Example 1. Bounding the vertical ionization energy: the cation FH₂OSi⁺ (SMILES FO[SiH2+]), in 6-31G

The cation FH₂OSi⁺ (SMILES FO[SiH2+]). Its nuclei are fixed at these points, in Å:
F −0.203 −1.66 0
O 0.417 −0.423 0
Si −0.092 1.08 0
H4 1.242 1.656 0
H5 −1.469 1.554 0
We keep 18 electrons in 28 localized RHF/6-31G orbitals, and freeze 14 core electrons. Filled in Hartree–Fock: 1 = s(F), 2 = p(F), 3 = pz(F), 4 = σ(F–O), 5 = sp(O), 6 = pz(O), 7 = σ(O–Si), 8 = σ(Si–H4), 9 = σ(Si–H5). Empty: 10 = σ*(F–O), 11 = σ*(O–Si), 12 = pz(Si), 13 = σ*(Si–H4), 14 = σ*(Si–H5). Outer (empty, and beyond the valence shells): 15–18 = s, px, py, pz on F; 19–22 = s, px, py, pz on O; 23–26 = s, px, py, pz on Si; 27 = s on H4; 28 = s on H5.

H is the Hamiltonian in these orbitals, defined by its integrals rounded to doubles, and E(18) is its lowest singlet energy with 18 electrons and E(17) its lowest doublet energy with 17, in this finite basis and not the continuum. Energies are in millihartree, measured from the Hartree–Fock energy, rounded to −463.80969 hartree. Hartree–Fock means the solution that our iterations reach, which need not be the lowest. Bounds are proved, rounding errors included, and other numbers are only computed. The bounds on each energy are rounded outwards, and their sums and differences come from the printed numbers. A solve can stop short of its optimum, usually by under 0.1 millihartree, so two solves of the same program can differ slightly. We want D = E(17) − E(18).

On the diagonal of the Fock matrix, the highest occupied orbitals are pz(O) at −837, σ(Si–H4) at −884 and σ(Si–H5) at −906, and the lowest empty ones are pz(Si) at −223, σ*(F–O) at 27 and σ*(O–Si) at 37. For E(17), the part of Hartree–Fock below is played by a low determinant that we get from it by removing 6↓.

A lower bound L comes from a semidefinite program that writes H − L as a sum of squares, plus terms that vanish at this electron number and spin. The P, Q and G conditions supply the squares O†O in which O is a sum of terms a_p a_q (P), of terms a†_p a†_q (Q), or of terms a†_p a_q and a constant (G). The T2′ condition supplies (C + u)†(C + u) + (C + v)(C + v)†, whose three-body parts cancel. Here C is a sum of cubic terms a†_p a_q a_r, and u and v are sums of single annihilators. For a singlet we use the doublet part of T2′, in which C has spin ½, and otherwise its terms that change S_z by ½, in the state with S_z = S. The dual program minimizes the energy over one- and two-electron density matrices that give the vanishing terms a zero mean and no allowed square a negative one. No real state need have these relaxed density matrices. A square's mean is a quadratic form in its coefficients, so each condition says that this form's matrix has no negative eigenvalue. To write it, we normal-order the terms with respect to Hartree–Fock, and count distinct products of spin-orbital operators as orthonormal.

Upper bounds come from selected-CI trial states. For each energy we try two or more choices of orbitals and starting point, suggested by a rough solve with T2′ in full, and keep the most promising.

Errors don't cancel when we bound each energy separately: a lower bound on D needs lower bounds on the energies that it adds and upper bounds on those that it subtracts. We first compute a series of bounds on each energy, from cheap to costly. To see which of them matter for D, we then start from the cheapest and bring in the others one at a time. Each step goes where the slack is, as judged from the bounds already in use. We estimate each energy as its trial state's plus the second-order perturbation correction, and a bound's slack as its distance from that estimate. If a lower bound passes the estimate, we measure the slack from that bound instead. Where a second-order correction has too many terms to sum, we estimate it from a random sample of them. Until the sign of D is proved, we aim to prove the sign of its present estimate. A lower bound is raised by allowing T2′ on more index triples pqr, with any u and v. Occupied means filled or half filled in Hartree–Fock, and outer orbitals are the empty ones beyond the valence shells. We give the lowest eigenvalue of that T2′ matrix at the previous lower bound's relaxed density matrices, in thousandths. A negative eigenvalue is a violation, and any above −0.05 is shown as 0.

We start with the smallest trial states, and the lower bounds from P, Q and G alone:
energy | determinants | in | upper bound | correction | estimate | lower bound
E(18) | 3,000 | localized orbitals | −288.88 | −33.58 | −322.46 | −407.22
E(17) | 3,000 | localized orbitals | 437.84 | −69.90 | 367.94 | 271.70
So D ≥ 271.70 + 288.88 = 560.58 and D ≤ 437.84 + 407.22 = 845.06, and we estimate D ≈ 690.40.

That already proves that removing an electron to leave a doublet costs energy. We go on to narrow the interval.

Step 1. The slack that we can reduce is 84.76 below E(18), 33.58 above E(18), 96.24 below E(17) and 69.90 above E(17).
We take the next lower bound on E(17), which allows T2′ on the 5346 triples with at least two indices occupied, where the lowest eigenvalue is −34.8. Then E(17) ≥ 318.50, which gains 46.80.
So D ≥ 318.50 + 288.88 = 607.38.

Step 2. The slack that we can reduce is 84.76 below E(18), 33.58 above E(18), 49.44 below E(17) and 69.90 above E(17).
We take the next lower bound on E(18), which allows T2′ on the 5346 triples with at least two indices occupied, where the lowest eigenvalue is −28.2. Then E(18) ≥ −368.40, which gains 38.82.
So D ≤ 437.84 + 368.40 = 806.24.

Step 3. The slack that we can reduce is 45.94 below E(18), 33.58 above E(18), 49.44 below E(17) and 69.90 above E(17).
We take the next trial state for E(17), of about 60,000 determinants. Then E(17) ≤ 385.66, which gains 52.18, and the correction of −18.39 makes the estimate 367.27.
So D ≤ 385.66 + 368.40 = 754.06.

Step 4. The slack that we can reduce is 45.94 below E(18), 33.58 above E(18), 48.77 below E(17) and 18.39 above E(17).
We take the next lower bound on E(17), which allows T2′ on the 10976 triples with at most one outer index, where the lowest eigenvalue is −14.5. Then E(17) ≥ 346.87, which gains 28.37.
So D ≥ 346.87 + 288.88 = 635.75.

Step 5. The slack that we can reduce is 45.94 below E(18), 33.58 above E(18), 20.40 below E(17) and 18.39 above E(17).
We take the next lower bound on E(18), which allows T2′ on the 10976 triples with at most one outer index, where the lowest eigenvalue is −12.6. Then E(18) ≥ −342.43, which gains 25.97.
So D ≤ 385.66 + 342.43 = 728.09.

Step 6. The slack that we can reduce is 19.97 below E(18), 33.58 above E(18), 20.40 below E(17) and 18.39 above E(17).
We take the next trial state for E(18), of about 30,000 determinants. Then E(18) ≤ −311.89, which gains 23.01, and the correction of −14.46 makes the estimate −326.35.
So D ≥ 346.87 + 311.89 = 658.76.

Step 7. The slack that we can reduce is 16.08 below E(18), 14.46 above E(18), 20.40 below E(17) and 18.39 above E(17).
We take the next lower bound on E(17), which allows T2′ on all 21952 triples, where the lowest eigenvalue is −4.0. Then E(17) ≥ 359.03, which gains 12.16.
So D ≥ 359.03 + 311.89 = 670.92.

Step 8. The slack that we can reduce is 16.08 below E(18), 14.46 above E(18) and 18.39 above E(17).
We take the next trial state for E(17), of about 300,000 determinants. Then E(17) ≤ 374.32, which gains 11.34, and the correction of −8.06 makes the estimate 366.26.
So D ≤ 374.32 + 342.43 = 716.75.

Step 9. The slack that we can reduce is 16.08 below E(18), 14.46 above E(18) and 8.06 above E(17).
We take the next lower bound on E(18), which allows T2′ on all 21952 triples, where the lowest eigenvalue is −2.8. Then E(18) ≥ −330.62, which gains 11.81.
So D ≤ 374.32 + 330.62 = 704.94.

Step 10. The slack that we can reduce is 14.46 above E(18) and 8.06 above E(17).
We take the next trial state for E(18), of about 600,000 determinants. Then E(18) ≤ −323.53, which gains 11.64, and the correction of −3.85 makes the estimate −327.38.
So D ≥ 359.03 + 323.53 = 682.56.

Step 11. The slack that we can reduce is 3.85 above E(18) and 8.06 above E(17).
We take the next trial state for E(17), of about 1.9 million determinants. Then E(17) ≤ 367.96, which gains 6.36, and the correction of −3.69 makes the estimate 364.27.
So D ≤ 367.96 + 330.62 = 698.58.

Step 12. The slack that we can reduce is 3.85 above E(18).
We take the next trial state for E(18), of about 2.3 million determinants. Then E(18) ≤ −325.82, which gains 2.29, and the correction of −1.67 makes the estimate −327.49.
So D ≥ 359.03 + 325.82 = 684.85.

In the end 684.85 ≤ D ≤ 698.58, which is about 18.64 to 19.01 eV. The estimated slack that remains is 8.37 in the lower bounds and 5.36 in the upper bounds.

From the best trial state for E(18) to that for E(17), the occupations that change most are sp(O) by −0.46, p(F) by −0.36 and σ(O–Si) by −0.08.

Example 2. Bounding the vertical ionization energy: CoF₂(NO)₂⁺ (singlet), in the valence orbitals of 6-31G

The definitions and methods carry over from above, with every symbol now referring to this example.

CoF₂(NO)₂⁺, tetrahedral at the metal. Its nuclei are fixed at these points, in Å:
Co 0 0 0.282
F2 0 1.404 1.275
F3 0 −1.404 1.275
N4 1.331 0 −0.659
O5 2.286 0 −1.334
N6 −1.331 0 −0.659
O7 −2.286 0 −1.334
We keep 44 electrons in 30 localized RHF/6-31G valence orbitals, freeze 30 core electrons and leave out everything beyond the span of the intrinsic atomic orbitals (built on a minimal ANO-RCC basis, with no 4p shell on Co). Filled in Hartree–Fock: 1 = dyz(Co), 2 = dxz(Co), 3 = dxy(Co), 4 = π(N4–Co–N6), 5 = s(F2), 6 = p(F2), 7 = px(F2), 8 = p′(F2), 9 = s(F3), 10 = p(F3), 11 = px(F3), 12 = p′(F3), 13 = sp(N4), 14 = σ(N4–O5), 15 = πy(N4–O5), 16 = π(N4–O5), 17 = sp(O5), 18 = sp(N6), 19 = σ(N6–O7), 20 = πy(N6–O7), 21 = π(N6–O7), 22 = sp(O7). Empty: 23 = d(Co), 24 = s(Co), 25 = π*(Co–N4–O5), 26 = π*(Co–N6–O7), 27 = πy*(N4–O5), 28 = σ*(N4–O5), 29 = πy*(N6–O7), 30 = σ*(N6–O7).

H is the Hamiltonian in these orbitals, defined by its integrals rounded to doubles, and E(44) is its lowest singlet energy with 44 electrons and E(43) its lowest doublet energy with 43, in this finite basis and not the continuum. Energies are in millihartree, measured from the Hartree–Fock energy, rounded to −1837.67479 hartree. We want D = E(43) − E(44).

On the diagonal of the Fock matrix, the highest occupied orbitals are p′(F2) at −757, p′(F3) at −757 and px(F2) at −765, and the lowest empty ones are πy*(N4–O5) at −282, πy*(N6–O7) at −282 and π*(Co–N4–O5) at −276. For E(43), the part of Hartree–Fock below is played by a low determinant that we get from it by removing 12↓.

Occupied means filled or half filled in Hartree–Fock.

We start with the smallest trial states, and the lower bounds from P, Q and G alone:
energy | determinants | in | upper bound | correction | estimate | lower bound
E(44) | 995 | localized orbitals | −347.88 | −130.92 | −478.80 | −762.29
E(43) | 3,000 | natural orbitals | 212.63 | −184.51 | 28.12 | −186.15
So D ≥ −186.15 + 347.88 = 161.73 and D ≤ 212.63 + 762.29 = 974.92, and we estimate D ≈ 506.92.

That already proves that removing an electron to leave a doublet costs energy. We go on to narrow the interval.

Step 1. The slack that we can reduce is 283.49 below E(44), 130.92 above E(44), 214.27 below E(43) and 184.51 above E(43).
We take the next lower bound on E(44), which allows T2′ on the 14520 triples with q and r occupied, where the lowest eigenvalue is −68.3. Then E(44) ≥ −735.21, which gains 27.08.
So D ≤ 212.63 + 735.21 = 947.84.

Step 2. The slack that we can reduce is 256.41 below E(44), 130.92 above E(44), 214.27 below E(43) and 184.51 above E(43).
We take the next lower bound on E(44), which allows T2′ on the 26488 triples with at least one index occupied, where the lowest eigenvalue is −99.6. Then E(44) ≥ −632.61, which gains 102.60.
So D ≤ 212.63 + 632.61 = 845.24.

Step 3. The slack that we can reduce is 153.81 below E(44), 130.92 above E(44), 214.27 below E(43) and 184.51 above E(43).
We take the next lower bound on E(43), which allows T2′ on the 14520 triples with q and r occupied, where the lowest eigenvalue is −86.1. Then E(43) ≥ −149.03, which gains 37.12.
So D ≥ −149.03 + 347.88 = 198.85.

Step 4. The slack that we can reduce is 153.81 below E(44), 130.92 above E(44), 177.15 below E(43) and 184.51 above E(43).
We take the next trial state for E(43), of about 15,000 determinants. Then E(43) ≤ 154.10, which gains 58.53, and the correction of −120.41 makes the estimate 33.69.
So D ≤ 154.10 + 632.61 = 786.71.

Step 5. The slack that we can reduce is 153.81 below E(44), 130.92 above E(44), 182.72 below E(43) and 120.41 above E(43).
We take the next lower bound on E(43), which allows T2′ on the 26488 triples with at least one index occupied, where the lowest eigenvalue is −118.8. Then E(43) ≥ −42.11, which gains 106.92.
So D ≥ −42.11 + 347.88 = 305.77.

Step 6. The slack that we can reduce is 153.81 below E(44), 130.92 above E(44), 75.80 below E(43) and 120.41 above E(43).
We take the next lower bound on E(44), which allows T2′ on all 27000 triples, where the lowest eigenvalue is −17.9. Then E(44) ≥ −618.69, which gains 13.92.
So D ≤ 154.10 + 618.69 = 772.79.

Step 7. The slack that we can reduce is 130.92 above E(44), 75.80 below E(43) and 120.41 above E(43).
We take the next trial state for E(44), of about 9,900 determinants. Then E(44) ≤ −454.47, which gains 106.59, and the correction of −66.47 makes the estimate −520.94.
So D ≥ −42.11 + 454.47 = 412.36.

Step 8. The slack that we can reduce is 66.47 above E(44), 75.80 below E(43) and 120.41 above E(43).
We take the next trial state for E(43), of about 75,000 determinants. Then E(43) ≤ 112.97, which gains 41.13, and the correction of −75.00 makes the estimate 37.97.
So D ≤ 112.97 + 618.69 = 731.66.

Step 9. The slack that we can reduce is 66.47 above E(44), 80.08 below E(43) and 75.00 above E(43).
We take the next lower bound on E(43), which allows T2′ on all 27000 triples, where the lowest eigenvalue is −21.2. Then E(43) ≥ −29.56, which gains 12.55.
So D ≥ −29.56 + 454.47 = 424.91.

Step 10. The slack that we can reduce is 66.47 above E(44) and 75.00 above E(43).
We take the next trial state for E(43), of about 750,000 determinants. Then E(43) ≤ 67.72, which gains 45.25, and the correction of −41.67 makes the estimate 26.05.
So D ≤ 67.72 + 618.69 = 686.41.

Step 11. The slack that we can reduce is 66.47 above E(44) and 41.67 above E(43).
We take the next trial state for E(44), of about 50,000 determinants. Then E(44) ≤ −492.57, which gains 38.10, and the correction of −48.10 makes the estimate −540.67.
So D ≥ −29.56 + 492.57 = 463.01.

Step 12. The slack that we can reduce is 48.10 above E(44) and 41.67 above E(43).
We take the next trial state for E(44), of about 990,000 determinants. Then E(44) ≤ −544.80, which gains 52.23, and the correction of −19.19 makes the estimate −563.99.
So D ≥ −29.56 + 544.80 = 515.24.

Step 13. The slack that we can reduce is 19.19 above E(44) and 41.67 above E(43).
We take the next trial state for E(43), of about 3 million determinants. Then E(43) ≤ 48.39, which gains 19.33, and the correction of −26.90 makes the estimate 21.49.
So D ≤ 48.39 + 618.69 = 667.08.

Step 14. The slack that we can reduce is 19.19 above E(44).
We take the next trial state for E(44), of about 2.6 million determinants. Then E(44) ≤ −556.43, which gains 11.63, and the correction of −14.89 makes the estimate −571.32.
So D ≥ −29.56 + 556.43 = 526.87.

In the end 526.87 ≤ D ≤ 667.08, which is about 14.34 to 18.15 eV. The estimated slack that remains is 98.42 in the lower bounds and 41.79 in the upper bounds.

From the best trial state for E(44) to that for E(43), the occupations that change most are dxz(Co) by −0.59 and d(Co) by +0.21.

Example 3. Does an added electron lower the energy: cyanic acid, in 6-31G

The definitions and methods carry over from above, with every symbol now referring to this example.

Cyanic acid (CHNO, SMILES OC#N). Its nuclei are fixed at these points, in Å:
O 0.107 −1.095 0
C 0.009 0.178 0
N −0.024 1.319 0
H −0.746 −1.544 0
We keep 16 electrons in 26 localized RHF/6-31G orbitals, and freeze 6 core electrons. Filled in Hartree–Fock: 1 = sp(O), 2 = pz(O), 3 = σ(O–C), 4 = σ(O–H), 5 = σ(C–N), 6 = π(C–N), 7 = πz(C–N), 8 = sp(N). Empty: 9 = σ*(O–C), 10 = σ*(O–H), 11 = σ*(C–N), 12 = π*(C–N), 13 = πz*(C–N). Outer (empty, and beyond the valence shells): 14–17 = s, px, py, pz on O; 18–21 = s, px, py, pz on C; 22–25 = s, px, py, pz on N; 26 = s on H.

H is the Hamiltonian in these orbitals, defined by its integrals rounded to doubles, and E(16) is its lowest singlet energy with 16 electrons and E(17) its lowest doublet energy with 17, in this finite basis and not the continuum. Energies are in millihartree, measured from the Hartree–Fock energy, rounded to −167.63332 hartree. We want D = E(17) − E(16).

On the diagonal of the Fock matrix, the highest occupied orbitals are πz(C–N) at −514, π(C–N) at −515 and sp(N) at −618, and the lowest empty ones are π*(C–N) at 301, πz*(C–N) at 306 and σ*(O–H) at 453. For E(17), the part of Hartree–Fock below is played by a low determinant that we get from it by adding 12↑.

Occupied means filled or half filled in Hartree–Fock, and outer orbitals are the empty ones beyond the valence shells.

We start with the smallest trial states, and the lower bounds from P, Q and G alone:
energy | determinants | in | upper bound | correction | estimate | lower bound
E(16) | 995 | localized orbitals | −268.08 | −69.75 | −337.83 | −416.79
E(17) | 3,000 | natural orbitals | −134.76 | −79.07 | −213.83 | −308.19
So D ≥ −308.19 + 268.08 = −40.11 and D ≤ −134.76 + 416.79 = 282.03, and we estimate D ≈ 124.00.

Step 1, aiming to prove D > 0. The slack that we can reduce is 69.75 above E(16) and 94.36 below E(17).
We take the next lower bound on E(17), which allows T2′ on the 4860 triples with at least two indices occupied, where the lowest eigenvalue is −32.5. Then E(17) ≥ −268.85, which gains 39.34.
So D ≥ −268.85 + 268.08 = −0.77.

Step 2, aiming to prove D > 0. The slack that we can reduce is 69.75 above E(16) and 55.02 below E(17).
We take the next trial state for E(16), of about 5,000 determinants. Then E(16) ≤ −305.96, which gains 37.88, and the correction of −27.07 makes the estimate −333.03.
So D ≥ −268.85 + 305.96 = 37.11.

That proves that adding an electron to make a doublet raises the energy in this basis. We go on to narrow the interval.

Step 3. The slack that we can reduce is 83.76 below E(16), 27.07 above E(16), 55.02 below E(17) and 79.07 above E(17).
We take the next lower bound on E(16), which allows T2′ on the 3968 triples with at least two indices occupied, where the lowest eigenvalue is −26.5. Then E(16) ≥ −374.61, which gains 42.18.
So D ≤ −134.76 + 374.61 = 239.85.

Step 4. The slack that we can reduce is 41.58 below E(16), 27.07 above E(16), 55.02 below E(17) and 79.07 above E(17).
We take the next trial state for E(17), of about 30,000 determinants. Then E(17) ≤ −182.56, which gains 47.80, and the correction of −28.16 makes the estimate −210.72.
So D ≤ −182.56 + 374.61 = 192.05.

Step 5. The slack that we can reduce is 41.58 below E(16), 27.07 above E(16), 58.13 below E(17) and 28.16 above E(17).
We take the next lower bound on E(17), which allows T2′ on the 8788 triples with at most one outer index, where the lowest eigenvalue is −14.8. Then E(17) ≥ −231.49, which gains 37.36.
So D ≥ −231.49 + 305.96 = 74.47.

Step 6. The slack that we can reduce is 41.58 below E(16), 27.07 above E(16), 20.77 below E(17) and 28.16 above E(17).
We take the next lower bound on E(16), which allows T2′ on the 8788 triples with at most one outer index, where the lowest eigenvalue is −8.4. Then E(16) ≥ −348.55, which gains 26.06.
So D ≤ −182.56 + 348.55 = 165.99.

Step 7. The slack that we can reduce is 15.52 below E(16), 27.07 above E(16), 20.77 below E(17) and 28.16 above E(17).
We take the next trial state for E(17), of about 300,000 determinants. Then E(17) ≤ −197.27, which gains 14.71, and the correction of −14.38 makes the estimate −211.65.
So D ≤ −197.27 + 348.55 = 151.28.

Step 8. The slack that we can reduce is 15.52 below E(16), 27.07 above E(16), 19.84 below E(17) and 14.38 above E(17).
We take the next trial state for E(16), of about 25,000 determinants. Then E(16) ≤ −319.59, which gains 13.63, and the correction of −13.78 makes the estimate −333.37.
So D ≥ −231.49 + 319.59 = 88.10.

Step 9. The slack that we can reduce is 15.18 below E(16), 13.78 above E(16), 19.84 below E(17) and 14.38 above E(17).
We take the next lower bound on E(17), which allows T2′ on all 17576 triples, where the lowest eigenvalue is −6.6. Then E(17) ≥ −213.70, which gains 17.79.
So D ≥ −213.70 + 319.59 = 105.89.

Step 10. The slack that we can reduce is 15.18 below E(16), 13.78 above E(16) and 14.38 above E(17).
We take the next lower bound on E(16), which allows T2′ on all 17576 triples, where the lowest eigenvalue is −3.2. Then E(16) ≥ −338.07, which gains 10.48.
So D ≤ −197.27 + 338.07 = 140.80.

Step 11. The slack that we can reduce is 13.78 above E(16) and 14.38 above E(17).
We take the next trial state for E(17), of about 2.1 million determinants. Then E(17) ≤ −205.31, which gains 8.04, and the correction of −4.60 makes the estimate −209.91.
So D ≤ −205.31 + 338.07 = 132.76.

Step 12. The slack that we can reduce is 13.78 above E(16).
We take the next trial state for E(16), of about 250,000 determinants. Then E(16) ≤ −329.60, which gains 10.01, and the correction of −5.59 makes the estimate −335.19.
So D ≥ −213.70 + 329.60 = 115.90.

Step 13. The slack that we can reduce is 5.59 above E(16).
We take the next trial state for E(16), of about 2.5 million determinants. Then E(16) ≤ −333.90, which gains 4.30, and the correction of −1.37 makes the estimate −335.27.
So D ≥ −213.70 + 333.90 = 120.20.

In the end 120.20 ≤ D ≤ 132.76, which is about 3.27 to 3.61 eV. The estimated slack that remains is 6.59 in the lower bounds and 5.97 in the upper bounds.

From the best trial state for E(16) to that for E(17), the occupations that change most are σ*(O–H) by +0.63, outer s(H) by +0.18 and σ*(O–C) by +0.11.